Raising a lower bound with dressed operators: 4 electrons in 6 orbitals of the molecule NB(N)N with its N4–H10 bond stretched to 2.20 Å

The molecule BH₆N₃ (SMILES NB(N)N, with its heavy atoms numbered from the left), with its N4–H10 bond stretched from 1.00 to 2.20 Å. We keep 4 electrons in 6 localized RHF/cc-pVDZ orbitals, and freeze the other 28. Filled in the mean field: 1 = p(N4), 2 = σ(N4–H10). Empty: 3 = σ*(N4–H10), 4 = p(B), 5 = outer p(N4), 6 = outer σ(N4–H10). Outer orbitals lie beyond the valence shells.

Let a_p and b_p remove an up and a down electron from orbital p, and E_pq = a_p†a_q + b_p†b_q. Then H = Σ h_pq E_pq + ½ Σ (pq|rs) (E_pq E_rs − δ_qr E_ps) is defined by these rounded integrals, with h_pq = h_qp and (pq|rs) = (qp|rs) = (rs|pq). Any others are set to zero. That can drop small repulsion integrals, apart from their mean field, which we add to h. With that and the rounding, this H is only a model of the active space. Energies are in millihartree.
h11 = −1807, h22 = −1588, h33 = −1498, h44 = −752, h55 = −656, h66 = −640, h12 = −7, h13 = −5, h14 = 199, h15 = 256, h23 = −354, h24 = −5, h26 = 140, h34 = 2, h35 = 11, h36 = 211, h45 = −154, h46 = −12, h56 = −1
(11|11) = 622, (11|22) = 392, (11|33) = 424, (11|44) = 347, (11|55) = 540, (11|66) = 476, (22|22) = 428, (22|33) = 457, (22|44) = 246, (22|55) = 362, (22|66) = 433, (33|33) = 516, (33|44) = 248, (33|55) = 389, (33|66) = 467, (44|44) = 449, (44|55) = 315, (44|66) = 278, (55|55) = 503, (55|66) = 441, (66|66) = 496
(12|12) = 17, (13|13) = 19, (14|14) = 50, (15|15) = 113, (16|16) = 21, (23|23) = 187, (25|25) = 9, (26|26) = 61, (35|35) = 9, (36|36) = 106, (45|45) = 35, (56|56) = 29
(11|13) = 5, (11|14) = −97, (11|15) = −139, (11|23) = 174, (11|26) = −57, (11|34) = 5, (11|35) = −7, (11|36) = −131, (11|45) = 82, (22|14) = −51, (22|15) = −59, (22|23) = 23, (22|24) = 5, (22|26) = −32, (22|36) = −30, (22|45) = 40, (22|56) = 6, (33|14) = −66, (33|15) = −87, (33|23) = 20, (33|24) = 7, (33|26) = −71, (33|36) = −42, (33|45) = 53, (33|56) = 7, (44|14) = 27, (44|15) = −48, (44|23) = 77, (44|24) = −5, (44|26) = −16, (44|36) = −48, (44|45) = −18, (55|13) = 5, (55|14) = −83, (55|15) = −113, (55|23) = 141, (55|26) = −46, (55|35) = −6, (55|36) = −112, (55|45) = 71, (66|13) = 5, (66|14) = −75, (66|15) = −99, (66|23) = 102, (66|24) = 6, (66|26) = −44, (66|35) = −5, (66|36) = −90, (66|45) = 61
(12|13) = 17, (12|16) = −7, (12|34) = −6, (12|35) = −6, (12|46) = 5, (12|56) = 18, (13|16) = −11, (13|24) = −5, (13|34) = −7, (13|35) = −8, (13|46) = 6, (13|56) = 18, (14|15) = 48, (14|23) = −39, (14|26) = 21, (14|36) = 37, (14|45) = −36, (15|23) = −67, (15|26) = 50, (15|36) = 72, (15|45) = −44, (16|25) = 10, (16|34) = 5, (16|35) = 11, (16|46) = −7, (16|56) = −11, (23|26) = −16, (23|34) = 6, (23|35) = −7, (23|36) = −122, (23|45) = 34, (24|56) = −6, (25|35) = 6, (26|36) = 34, (26|45) = −21, (34|56) = −7, (35|36) = 6, (35|56) = −8, (36|45) = −34, (46|56) = 6

E₀ is the lowest energy of this finite-basis H for 4 electrons with total spin 0. ⟨H⟩ is linear in the moments γ_pq = ⟨E_pq⟩ and Γ(pq|rs) = ⟨E_pq E_rs⟩ − δ_qr γ_ps, the spin-free one- and two-electron reduced density matrices (RDMs). As H is real, we can take the state to be real, with γ_pq = γ_qp and Γ(pq|rs) = Γ(rs|pq) = Γ(qp|sr). Minimizing ⟨H⟩ over all values of the moments that meet a chosen set of necessary conditions is a semidefinite program, and gives a lower bound (the variational 2-RDM method, or bootstrap).

Our operators are the excitations E_pq, the triplet excitations M_pq = √6 b_p†a_q, the singlet pairs S_pq = b_q a_p + b_p a_q, the triplet pairs T_pq = √6 a_q a_p, the hole pairs S† and T†, and c_p = √2 a_p and c†. The square roots only clear fractions. Averaging a state over all directions of its spin leaves γ and Γ unchanged, so we always do so, for trial states too. Then γ and Γ determine the averages of our operators' products, through ⟨a_p†a_q⟩ = γ_pq/2, ⟨a_p†b_r†b_s a_q⟩ = [2Γ(pq|rs) + Γ(ps|rq)]/6 and ⟨a_p†a_r†a_s a_q⟩ = [Γ(pq|rs) − Γ(ps|rq)]/6, and the same with a and b exchanged.

The N-representability conditions that we impose are:
- Sum rules, two for the number of electrons and one for the total spin: Σ γ_pp = 4, Σ_r Γ(pq|rr) = 3γ_pq and Σ_r Γ(pr|rq) = 0.
- The square O†O has ⟨O†O⟩ ≥ 0 for every real combination O of the operators in a chosen basis, so that their moment matrix ⟨A†B⟩ is positive semidefinite. It has a block for each type of operator, and the constant 1 counts as type E. Complete blocks give the P (S, T), Q (S†, T†) and G (E, M) conditions.

For a cubic operator O, the three-body terms cancel in the anticommutator {O†, O} = O†O + OO†, which we take as its square. So ⟨{O†, O}⟩ ≥ 0 is one more condition on the same moments (Erdahl). Cubic operators in the basis get blocks of their own, with entries ⟨{A†, B}⟩. The blocks Ec and Ma hold the products E_pq c_r (spin 1/2) and M_pq a_r (spin 3/2), and if complete they give the T2 condition. Sc and Ta hold S_pq c_r (spin 1/2) and T_pq a_r (spin 3/2), and give T1. Not all are independent, as S_pq c_r + S_qr c_p + S_rp c_q = 0.

This H is small enough to diagonalize, so we do that first. To make a trial state, we take the main kets of the exact lowest state, and optimize and round their amplitudes. This trial state, which we don't normalize, gives an upper bound. In its kets, pq creates the singlet pair a_p†b_q† + a_q†b_p†, and pp creates a_p†b_p†.
ψ = 1000|11 22⟩ − 405|11 33⟩ − 48|22 55⟩ − 44|11 26⟩ − 39|22 44⟩ + 29|14 23⟩ − 28|22 33⟩ − 28|22 45⟩ + 27|15 23⟩ + 22|33 55⟩ + 18|33 44⟩ + 16|13 24⟩ − 15|15 26⟩ + 14|14 22⟩ + 14|33 45⟩ − 12|14 26⟩ − 12|14 33⟩ − 12|15 33⟩ − 11|11 36⟩ − 10|12 33⟩ + 10|22 36⟩ − 9|11 23⟩ − 9|11 66⟩ + 9|15 36⟩ + 8|13 22⟩ + 8|14 36⟩ − 8|22 66⟩ + 6|11 34⟩ + 5|12 56⟩ + 4|13 25⟩ + 4|33 66⟩ + 3|11 24⟩ + 3|15 22⟩ + 3|16 34⟩ − 3|23 44⟩ − 2|11 25⟩ − 2|11 55⟩ − 2|13 56⟩ + 2|15 66⟩ + 2|26 44⟩ + |11 56⟩ − |24 35⟩ + |26 55⟩
Its energy is U ≈ −4307.472, and its correlation energy, counted from its first ket, is 101. The orbitals hold 1.98, 1.71, 0.29, 0.01, 0.01 and 0.01 electrons, each rounded separately. By the gap we mean U minus the lower bound, and by a gain or loss a rise or fall of the lower bound. We also use E₀ to judge our progress and decide when to stop.

We start with every linear and quadratic operator in the basis. The bound is then −4309.551.

The solver's cost grows with the size of the moment matrix, so here we add dressed operators: fixed combinations of up to 7 terms, each of which takes only one row. To find candidates, we take the matrix that each cubic block would have if it were complete, as 1 − θ times its value at the minimizer plus θ times its value in ψ. We search it for small submatrices with a negative eigenvalue, and round the lowest eigenvectors of the most promising. There are three ways to use each: imposing only its own square, adding it to the basis as one operator, so that it can mix with the others in its block, and adding each of its terms separately. Each way includes the one before. At each step we try each candidate as one operator, and keep the one that gains most. Afterwards we compare the three ways for the winner and a random sample of the others. Choices are made before rounding, and ties or very near ties are broken arbitrarily. Gains, losses and computed bounds follow from the rounded gaps, so a very small gain or loss shows as zero. Moments, matrix entries, weights and other diagnostics are each rounded from unrounded values, so they can disagree in the last digits, or show as zero when small. Numbers are computed in floating point unless they are called proved. Proved bounds are rounded outwards, and the windows between them come from the printed numbers, as do percentages. By the minimizer we mean the optimal moments, taken near their analytic centre if they aren't unique.

The dual solution is a certificate: it writes ⟨H⟩ as the bound plus nonnegative terms, such as weighted squares. A term's slack is its value in ψ, so the slacks add up to the gap and show where the bound, or ψ, falls short. In a tight certificate, an operator's square can therefore have a large weight only if the operator nearly annihilates ψ. A certificate's split into squares isn't unique, so squares that we quote in different places can come from different splits.

Step 1. The gap is 2.079. We try 7 candidates, and show 4.
Terms with most slack, taking at most one from each block: the square of E23 − 0.9 E36 − 0.77 E15 − 0.45 E26 + … with weight 154 has 0.5; the square of M23 − 0.73 M36 + 0.66 M26 + 0.64 M15 + … with weight 12 has 0.17; the square of T15 + 0.69 T14 − 0.2 T36 − 0.19 T16 + … with weight 90 has 0.12.
The minimizer has Γ(23|33) = 0.009 (0.004 in ψ; coefficient 40 in ⟨H⟩, counting every term with this moment) and Γ(12|31) = 0.000 (0.007 in ψ; coefficient 34 in ⟨H⟩). For A = M22a3, B = M32a3, C = M11a2 and D = M23a6,
⟨{A†, A}⟩ = 3γ22 − 3Γ(22|22) − Γ(22|33) − 2Γ(23|32) = 0.0197
⟨{A†, B}⟩ = 3γ23 − 3Γ(22|23) − 3Γ(23|33) = −0.0092, ⟨{B†, B}⟩ = 3γ33 − Γ(22|33) − 2Γ(23|32) − 3Γ(33|33) = 0.013
⟨{A†, C}⟩ = Γ(11|23) + 2Γ(12|31) = −0.0162, ⟨{B†, C}⟩ = Γ(11|33) + 2Γ(13|31) = 0.002, ⟨{C†, C}⟩ = 3γ11 − 3Γ(11|11) − Γ(11|22) − 2Γ(12|21) = 0.023
⟨{A†, D}⟩ = 3Γ(22|26) + Γ(23|36) − Γ(26|33) = −0.229, ⟨{B†, D}⟩ = 3Γ(23|26) = −0.04, ⟨{C†, D}⟩ = 0, ⟨{D†, D}⟩ = 3γ22 − 2Γ(22|33) − 2Γ(22|66) − Γ(23|32) − Γ(26|62) + Γ(33|66) − Γ(36|63) = 5.08
So O = A + 0.6B + 0.5C + 0.05D has ⟨{O†, O}⟩ = −0.0085, against 0.0053 in ψ.
θ | O | ⟨{O†, O}⟩ | in ψ | gain from its square | as one operator | as separate terms
0 | M22a3 + 0.6 M32a3 + 0.5 M11a2 + 0.05 M23a6 | −0.0085 | 0.0053 | 0.044 | 0.044 | 0.049
0 | M31a3 − 0.8 M32a4 − 0.4 M33a4 + 0.27 M23a4 − 0.08 M32a5 | −0.0039 | 0.013 | 0.013 | 0.013 | 0.020
0 | M51a5 + 0.6 M51a4 − 0.4 M21a2 | −0.0012 | 0.0024 | 0.009 | 0.009 | 0.010
0 | S13c5 − S24c1 − S25c1 + 0.7 S12c5 + 0.7 S13c4 + 0.5 S12c4 − 0.3 S14c3 | −0.026 | 0.011 | 0.065 | 0.065 | 0.071
We keep S13c5 − S24c1 − S25c1 + 0.7 S12c5 + 0.7 S13c4 + 0.5 S12c4 − 0.3 S14c3. Since S14c3 takes an electron from the nearly empty p(B), and its adjoint puts an electron into the nearly full p(N4), both nearly annihilate ψ, and its square averages to only 0.027 there.

Step 2. The gap is 2.014. We try 8 candidates, and show 5.
Slack in each block or other part of the certificate, leaving out any that rounds to zero: E 1.04, M 0.29, S 0.33, S† 0.05, T 0.26, Sc 0.04.
The minimizer has Γ(12|34) = 0.047 (0.035 in ψ; coefficient −12 in ⟨H⟩) and Γ(14|32) = −0.043 (−0.034 in ψ; coefficient −78 in ⟨H⟩). For A = M31a3, B = M32a4, C = M23a4 and D = M32a5,
⟨{A†, A}⟩ = 3γ33 − Γ(11|33) − 2Γ(13|31) − 3Γ(33|33) = 0.0199
⟨{A†, B}⟩ = Γ(12|34) − Γ(14|32) = 0.0907, ⟨{B†, B}⟩ = 3γ33 − 2Γ(22|33) + Γ(22|44) − Γ(23|32) − Γ(24|42) − 2Γ(33|44) − Γ(34|43) = 0.8553
⟨{A†, C}⟩ = Γ(13|24) + 2Γ(14|23) = 0.1965, ⟨{B†, C}⟩ = −3Γ(23|23) = 2.0697, ⟨{C†, C}⟩ = 3γ22 − 2Γ(22|33) − 2Γ(22|44) − Γ(23|32) − Γ(24|42) + Γ(33|44) − Γ(34|43) = 5.086
⟨{A†, D}⟩ = Γ(12|35) − Γ(15|32) = 0.0791, ⟨{B†, D}⟩ = Γ(22|45) − Γ(24|52) − 2Γ(33|45) − Γ(34|53) = 0.010, ⟨{C†, D}⟩ = 0, ⟨{D†, D}⟩ = 3γ33 − 2Γ(22|33) + Γ(22|55) − Γ(23|32) − Γ(25|52) − 2Γ(33|55) − Γ(35|53) = 0.87
So O = A − 0.67B + 0.23C − 0.1D has ⟨{O†, O}⟩ = −0.0019, against 0.0083 in ψ.
θ | O | ⟨{O†, O}⟩ | in ψ | gain from its square | as one operator | as separate terms
0 | M31a3 − 0.6 M32a4 − 0.3 M32a5 − 0.3 M33a4 + 0.2 M23a4 + 0.1 M23a5 + 0.05 M61a3 | −0.0071 | 0.0064 | 0.065 | 0.065 | 0.077
0 | M31a3 − 0.75 M32a4 − 0.4 M33a4 + 0.26 M23a4 − 0.1 M32a5 | −0.0058 | 0.012 | 0.031 | 0.031 | 0.036
0 | M31a3 − 0.67 M32a4 + 0.23 M23a4 − 0.1 M32a5 | −0.0019 | 0.0083 | 0.006 | 0.006 | 0.008
0.7 | S11c4 + 0.7 S11c5 − 0.07 S22c4 − 0.05 S22c5 + 0.03 S55c4 − 0.02 S36c4 − 0.01 S36c5 | −0.0063 | 0.0015 | 0.040 | 0.040 | 0.043
0 | S11c4 + S11c5 − 0.3 S13c2 − 0.1 S22c4 − 0.08 S22c5 | −0.0024 | 0.010 | 0.002 | 0.002 | 0.004
We keep M31a3 − 0.6 M32a4 − 0.3 M32a5 − 0.3 M33a4 + 0.2 M23a4 + 0.1 M23a5 + 0.05 M61a3. To see why M32a5 and M23a5 go together, note that (M32a5)†|11 33⟩ = −(M23a5)†|11 22⟩. These kets have amplitudes −405 and 1000 in ψ, so they cancel in the adjoint of M32a5 − 0.41 M23a5. Its square averages to 0.020 in ψ, against 0.86 for M32a5 alone.

Step 3. The gap is 1.949. We try 8 candidates, and show 4.
The minimizer has γ33 = 0.292 (0.287 in ψ). For A = S22c6, B = S33c6 and C = S66c2,
⟨{A†, A}⟩ = 8 − 8γ22 − 4γ66 + 4Γ(22|22) + 4Γ(22|66) = 1.1188
⟨{A†, B}⟩ = 4Γ(23|23) = −2.7567, ⟨{B†, B}⟩ = 8 − 8γ33 − 4γ66 + 4Γ(33|33) + 4Γ(33|66) = 6.773
⟨{A†, C}⟩ = 4γ26 − 4Γ(22|26) − 4Γ(26|66) = 0.007, ⟨{B†, C}⟩ = −4Γ(23|63) = −0.12, ⟨{C†, C}⟩ = 8 − 4γ22 − 8γ66 + 4Γ(22|66) + 4Γ(66|66) = 1.14
So O = A + 0.4B + 0.04C has ⟨{O†, O}⟩ = −0.0043, against 0.0082 in ψ.
θ | O | ⟨{O†, O}⟩ | in ψ | gain from its square | as one operator | as separate terms
0 | M22a3 − 0.75 M32a6 + 0.6 M11a2 + 0.5 M32a3 + 0.35 M23a6 | −0.0022 | 0.010 | 0.004 | 0.004 | 0.008
0 | S22c6 − 0.8 S33c2 − 0.7 S22c3 + 0.45 S33c6 + 0.1 S11c3 + 0.1 S66c2 − 0.03 S11c2 | −0.014 | 0.017 | 0.053 | 0.054 | 0.087
0 | S22c6 + 0.4 S33c6 + 0.04 S66c2 | −0.0043 | 0.0082 | 0.013 | 0.020 | 0.022
0 | S11c4 + S11c5 − 0.1 S22c4 − 0.08 S22c5 | −0.0019 | 0.010 | 0.001 | 0.001 | 0.003
We keep S22c6 − 0.8 S33c2 − 0.7 S22c3 + 0.45 S33c6 + 0.1 S11c3 + 0.1 S66c2 − 0.03 S11c2. Note that (S22c6)†|11 33⟩ = (S33c6)†|11 22⟩. These kets have amplitudes −405 and 1000 in ψ, so they cancel in the adjoint of S22c6 + 0.41 S33c6. Its square averages to 0.010 in ψ, against 1.1 for S22c6 alone.

Step 4. The gap is 1.895. We try 9 candidates, and show 4.
θ | O | ⟨{O†, O}⟩ | in ψ | gain from its square | as one operator | as separate terms
0 | M21a2 + 0.9 M12a3 − 0.3 M31a6 + 0.06 M32a5 + 0.05 M13a6 − 0.05 M61a2 | −0.0043 | 0.0087 | 0.009 | 0.042 | 0.051
0 | M51a5 + 0.6 M51a4 − 0.5 M21a2 − 0.3 M61a6 − 0.1 M31a6 | −0.0018 | 0.0018 | 0.011 | 0.012 | 0.023
0 | S33c2 − 0.4 S36c2 + 0.3 S22c3 + 0.3 S23c6 − 0.06 S66c2 − 0.05 S33c6 + 0.03 S11c2 | −0.0053 | 0.0032 | 0.008 | 0.037 | 0.063
0 | S33c2 − 0.5 S36c2 + 0.4 S22c3 − 0.05 S33c6 − 0.05 S66c2 + 0.03 S11c2 | −0.0040 | 0.0049 | 0.005 | 0.036 | 0.060
We keep M21a2 + 0.9 M12a3 − 0.3 M31a6 + 0.06 M32a5 + 0.05 M13a6 − 0.05 M61a2. Note that M21a2|11 26⟩ = −M61a2|11 22⟩. These kets have amplitudes −44 and 1000 in ψ, so they cancel in M21a2 − 0.044 M61a2. Its square averages to 0.011 in ψ, against 0.021 for M21a2 alone.

Step 5. The gap is 1.853. We try 8 candidates, and show 4.
The minimizer has Γ(25|52) = −0.0097 (−0.0077 in ψ; coefficient 9 in ⟨H⟩) and Γ(12|21) = −1.682 (−1.691 in ψ; coefficient 17 in ⟨H⟩). For A = M51a5, B = M51a4, C = M21a2 and D = M31a6,
⟨{A†, A}⟩ = 3γ55 − Γ(11|55) − 2Γ(15|51) − 3Γ(55|55) = 0.00577
⟨{A†, B}⟩ = Γ(11|45) − Γ(14|51) − 3Γ(45|55) = −0.00862, ⟨{B†, B}⟩ = 3γ55 + Γ(11|44) − 2Γ(11|55) − Γ(14|41) − Γ(15|51) − 2Γ(44|55) − Γ(45|54) = 0.0166
⟨{A†, C}⟩ = −Γ(22|55) − 2Γ(25|52) = 0.0037, ⟨{B†, C}⟩ = −Γ(22|45) − 2Γ(24|52) = 0.0037, ⟨{C†, C}⟩ = 3γ22 − Γ(11|22) − 2Γ(12|21) − 3Γ(22|22) = 0.0175
⟨{A†, D}⟩ = −2Γ(35|56) − Γ(36|55) = 0.0030, ⟨{B†, D}⟩ = −2Γ(35|46) − Γ(36|45) = 0.0042, ⟨{C†, D}⟩ = −Γ(22|36) − 2Γ(23|62) = 0.005, ⟨{D†, D}⟩ = 3γ33 − 2Γ(11|33) + Γ(11|66) − Γ(13|31) − Γ(16|61) − 2Γ(33|66) − Γ(36|63) = 0.038
So O = A + 0.6B − 0.3C − 0.1D has ⟨{O†, O}⟩ = −0.0010, against 0.0016 in ψ.
θ | O | ⟨{O†, O}⟩ | in ψ | gain from its square | as one operator | as separate terms
0 | M51a5 + 0.6 M51a4 − 0.3 M21a2 − 0.1 M31a6 | −0.0010 | 0.0016 | 0.012 | 0.021 | 0.025
0 | M21a2 + 0.5 M21a3 − 0.4 M22a5 − 0.2 M21a6 − 0.2 M31a2 + 0.07 M32a5 − 0.06 M61a2 | −0.0010 | 0.0068 | 0.002 | 0.101 | 0.154
0 | M61a5 − 0.03 M34a5 + 0.01 M13a5 + 0.01 M15a6 − 0.01 M24a5 | −0.00034 | 0.00031 | 0.005 | 0.006 | 0.012
0 | M41a4 + 0.6 M41a5 + 0.33 M32a4 − 0.11 M23a4 + 0.03 M32a5 | −0.00080 | 0.0025 | 0.002 | 0.004 | 0.013
We keep M21a2 + 0.5 M21a3 − 0.4 M22a5 − 0.2 M21a6 − 0.2 M31a2 + 0.07 M32a5 − 0.06 M61a2. Note that M21a3|11 33⟩ = −M31a2|11 22⟩. These kets have amplitudes −405 and 1000 in ψ, so they cancel in M21a3 − 0.41 M31a2. Its square averages to 0.025 in ψ, against 0.86 for M21a3 alone.

Step 6. The gap is 1.752. We try 8 candidates, and show 5.
The minimizer has γ33 = 0.2897 (0.2870 in ψ). For A = S22c6, B = S33c6, C = S66c2 and D = S66c3,
⟨{A†, A}⟩ = 8 − 8γ22 − 4γ66 + 4Γ(22|22) + 4Γ(22|66) = 1.1174
⟨{A†, B}⟩ = 4Γ(23|23) = −2.7538, ⟨{B†, B}⟩ = 8 − 8γ33 − 4γ66 + 4Γ(33|33) + 4Γ(33|66) = 6.787
⟨{A†, C}⟩ = 4γ26 − 4Γ(22|26) − 4Γ(26|66) = 0.005, ⟨{B†, C}⟩ = −4Γ(23|63) = −0.122, ⟨{C†, C}⟩ = 8 − 4γ22 − 8γ66 + 4Γ(22|66) + 4Γ(66|66) = 1.14
⟨{A†, D}⟩ = −4Γ(23|26) = 0.074, ⟨{B†, D}⟩ = 4γ36 − 4Γ(33|36) − 4Γ(36|66) = −0.01, ⟨{C†, D}⟩ = −4γ23 + 4Γ(23|66) = 0.04, ⟨{D†, D}⟩ = 8 − 4γ33 − 8γ66 + 4Γ(33|66) + 4Γ(66|66) = 6.80
So O = A + 0.4B + 0.04C − 0.01D has ⟨{O†, O}⟩ = −0.0022, against 0.0075 in ψ.
θ | O | ⟨{O†, O}⟩ | in ψ | gain from its square | as one operator | as separate terms
0 | M51a5 + 0.6 M51a4 − 0.3 M21a2 | −0.00036 | 0.0016 | 0.002 | 0.017 | 0.028
0 | M31a3 − 0.7 M12a3 − 0.67 M32a5 + 0.24 M23a5 − 0.09 M32a4 + 0.07 M61a3 − 0.04 M13a6 | −0.00064 | 0.0074 | 0.000 | 0.032 | 0.050
0 | S22c6 + 0.4 S33c6 − 0.2 S23c6 + 0.04 S66c2 − 0.02 S34c6 − 0.01 S66c3 | −0.0032 | 0.0050 | 0.012 | 0.032 | 0.062
0 | S22c6 + 0.4 S33c6 + 0.04 S66c2 − 0.01 S66c3 | −0.0022 | 0.0075 | 0.007 | 0.018 | 0.037
0 | S22c6 + 0.4 S33c6 + 0.15 S33c2 | −0.00037 | 0.0088 | 0.000 | 0.013 | 0.027
We keep S22c6 + 0.4 S33c6 − 0.2 S23c6 + 0.04 S66c2 − 0.02 S34c6 − 0.01 S66c3.

Step 7. The gap is 1.720. We try 6 candidates, and show 5.
θ | O | ⟨{O†, O}⟩ | in ψ | gain from its square | as one operator | as separate terms
0 | M22a3 − 0.5 M63a6 + 0.4 M32a3 + 0.2 M11a2 + 0.07 M32a6 + 0.04 M12a4 − 0.02 M41a2 | −0.0028 | 0.0018 | 0.040 | 0.042 | 0.061
0 | M22a3 + 0.5 M32a3 − 0.5 M63a6 + 0.06 M32a6 + 0.05 M12a4 − 0.02 M41a2 | −0.0021 | 0.0021 | 0.013 | 0.014 | 0.027
0 | M43a4 + 0.9 M53a5 − 0.8 M11a3 + 0.4 M11a2 − 0.3 M52a5 | −0.00060 | 0.0017 | 0.004 | 0.006 | 0.013
0 | S33c2 + 0.6 S22c3 − 0.5 S36c2 − 0.06 S66c2 − 0.05 S11c3 − 0.05 S33c6 + 0.04 S11c2 | −0.0061 | 0.0046 | 0.029 | 0.041 | 0.057
0 | S24c1 + 0.7 S25c1 − 0.5 S12c5 − 0.5 S13c5 − 0.3 S13c4 | −0.00065 | 0.0039 | 0.002 | 0.018 | 0.035
We keep M22a3 − 0.5 M63a6 + 0.4 M32a3 + 0.2 M11a2 + 0.07 M32a6 + 0.04 M12a4 − 0.02 M41a2. Note that (M22a3)†|11 26⟩ = −(M32a6)†|11 33⟩. These kets have amplitudes −44 and −405 in ψ, so they cancel in the adjoint of M22a3 + 0.11 M32a6. Its square averages to 0.0074 in ψ, against 0.018 for M22a3 alone.

Step 8. The gap is 1.678. We try 7 candidates, and show 4.
The minimizer has Γ(12|21) = −1.681 (−1.691 in ψ; coefficient 17 in ⟨H⟩) and Γ(25|52) = −0.0097 (−0.0077 in ψ; coefficient 9 in ⟨H⟩). For A = M51a5, B = M21a2, C = M51a4 and D = M61a2,
⟨{A†, A}⟩ = 3γ55 − Γ(11|55) − 2Γ(15|51) − 3Γ(55|55) = 0.0057
⟨{A†, B}⟩ = −Γ(22|55) − 2Γ(25|52) = 0.0036, ⟨{B†, B}⟩ = 3γ22 − Γ(11|22) − 2Γ(12|21) − 3Γ(22|22) = 0.0188
⟨{A†, C}⟩ = Γ(11|45) − Γ(14|51) − 3Γ(45|55) = −0.0085, ⟨{B†, C}⟩ = −Γ(22|45) − 2Γ(24|52) = 0.0035, ⟨{C†, C}⟩ = 3γ55 + Γ(11|44) − 2Γ(11|55) − Γ(14|41) − Γ(15|51) − 2Γ(44|55) − Γ(45|54) = 0.0163
⟨{A†, D}⟩ = −2Γ(25|56) − Γ(26|55) = 0.000, ⟨{B†, D}⟩ = 3γ26 − 2Γ(11|26) − Γ(12|61) − 3Γ(22|26) = 0.229, ⟨{C†, D}⟩ = −2Γ(24|56) − Γ(26|54) = 0.001, ⟨{D†, D}⟩ = 3γ66 + Γ(11|22) − 2Γ(11|66) − Γ(12|21) − Γ(16|61) − 2Γ(22|66) − Γ(26|62) = 5.05
So O = A − 0.6B + 0.6C + 0.03D has ⟨{O†, O}⟩ = −0.0024, against 0.0018 in ψ.
θ | O | ⟨{O†, O}⟩ | in ψ | gain from its square | as one operator | as separate terms
0 | M51a5 + 0.6 M51a4 − 0.3 M21a2 − 0.1 M31a6 | −0.00068 | 0.0016 | 0.004 | 0.009 | 0.021
0 | M51a5 + 0.6 M51a4 − 0.3 M21a2 | −0.00033 | 0.0016 | 0.001 | 0.006 | 0.013
0 | M51a5 − 0.6 M21a2 + 0.6 M51a4 + 0.03 M61a2 | −0.0024 | 0.0018 | 0.012 | 0.026 | 0.048
0 | M51a5 + 0.6 M51a4 − 0.3 M21a2 − 0.1 M63a5 | −0.00071 | 0.0015 | 0.005 | 0.011 | 0.028
We keep M51a5 − 0.6 M21a2 + 0.6 M51a4 + 0.03 M61a2. Since M51a4 takes an electron from the nearly empty p(B), and its adjoint takes an electron from the nearly empty outer p(N4), both nearly annihilate ψ, and its square averages to only 0.016 there.

Step 9. The gap is 1.652. We try 3 candidates.
θ | O | ⟨{O†, O}⟩ | in ψ | gain from its square | as one operator | as separate terms
0 | M61a5 − 0.2 M31a5 + 0.1 M61a4 − 0.03 M34a5 − 0.016 M24a5 + 0.014 M13a5 + 0.01 M15a6 | −0.00042 | 0.00043 | 0.005 | 0.010 | 0.026
0 | M61a5 + 0.1 M61a4 − 0.03 M34a5 + 0.01 M13a5 + 0.01 M15a6 − 0.01 M24a5 | −0.00028 | 0.00042 | 0.004 | 0.007 | 0.019
0 | S33c2 + 0.8 S22c3 − 0.5 S36c2 − 0.07 S11c3 − 0.06 S33c6 − 0.06 S66c2 + 0.04 S11c2 | −0.0060 | 0.0048 | 0.020 | 0.028 | 0.037
We keep S33c2 + 0.8 S22c3 − 0.5 S36c2 − 0.07 S11c3 − 0.06 S33c6 − 0.06 S66c2 + 0.04 S11c2.

Step 10. The gap is 1.624. We try 6 candidates, and show 5.
θ | O | ⟨{O†, O}⟩ | in ψ | gain from its square | as one operator | as separate terms
0 | E61c5 − 0.56 E65c1 − 0.22 E64c1 − 0.19 E35c1 + 0.012 E16c5 − 0.01 E13c5 − 0.01 E24c5 | −0.000065 | 0.00067 | 0.000 | 0.000 | 0.000
0 | M61a5 − 0.2 M31a5 + 0.1 M21a5 − 0.04 M34a5 − 0.02 M24a5 + 0.015 M13a5 + 0.01 M15a6 | −0.00074 | 0.00053 | 0.011 | 0.013 | 0.031
0 | M61a5 + 0.1 M31a5 − 0.02 M34a5 + 0.01 M15a6 − 0.01 M24a5 | −0.00037 | 0.00053 | 0.004 | 0.009 | 0.013
0.7 | M61a5 − 0.02 M34a5 − 0.013 M24a5 + 0.01 M13a5 + 0.009 M15a6 | −0.00058 | 0.00017 | 0.011 | 0.013 | 0.023
0 | M32a6 − 0.405 M23a6 − 0.2 M12a3 + 0.2 M33a6 − 0.14 M52a4 | −0.00032 | 0.0064 | 0.000 | 0.009 | 0.015
We keep M61a5 − 0.02 M34a5 − 0.013 M24a5 + 0.01 M13a5 + 0.009 M15a6.

With 10 dressed operators, the bound is −4309.083 and the gap is 1.611. We stop here, because our limited search finds no candidate that gains much, though a wider one might. The operators' squares alone would leave a gap of 1.815, and their separate terms (48 operators) would leave 1.450.
For comparison, a greedy search with up to 10 plain operators, which also adds many operators at once and prunes them, ends up keeping none. It takes two steps, to a gap of 1.914 with 10 operators added, but we undo them because they gain less per operator than this search's threshold for a last step, about 1.5% of the gap. For the dressed operators the threshold was 0.5%, so the comparison isn't on equal terms.

Completing every cubic block would leave a gap of 0.106.

The sum-of-squares certificate for the conditions that we chose, rounded to rational numbers and verified in exact arithmetic, proves E₀ ≥ −4309.083. These are some of its main squares:
weight | operator | slack
447 | E15 + 0.32 E26 + 0.26 E14 + 0.26 E36 + … | 0.25
132 | T16 + 0.42 T25 + 0.21 T35 + 0.14 T34 + … | 0.06
115 | E36 + 0.77 E26 − 0.66 E23 + 0.32 E14 + … | 0.17
69 | E14 − 0.43 E26 − 0.27 E23 − 0.16 E32 + … | 0.05
10 | M55 + 0.93 M11 + 0.8 M22 + 0.8 M66 + … | 0.06
3.8 | M36 − 0.79 M23 + 0.72 M14 − 0.65 M22 + … | 0.02

With the trial state, we have proved −4309.083 ≤ E₀ ≤ −4307.472, a window of 1.611, or 1.6% of ψ's correlation energy. Our earlier diagonalization gave E₀ ≈ −4307.523, so the lower bound is off by 1.560 and the upper by 0.051.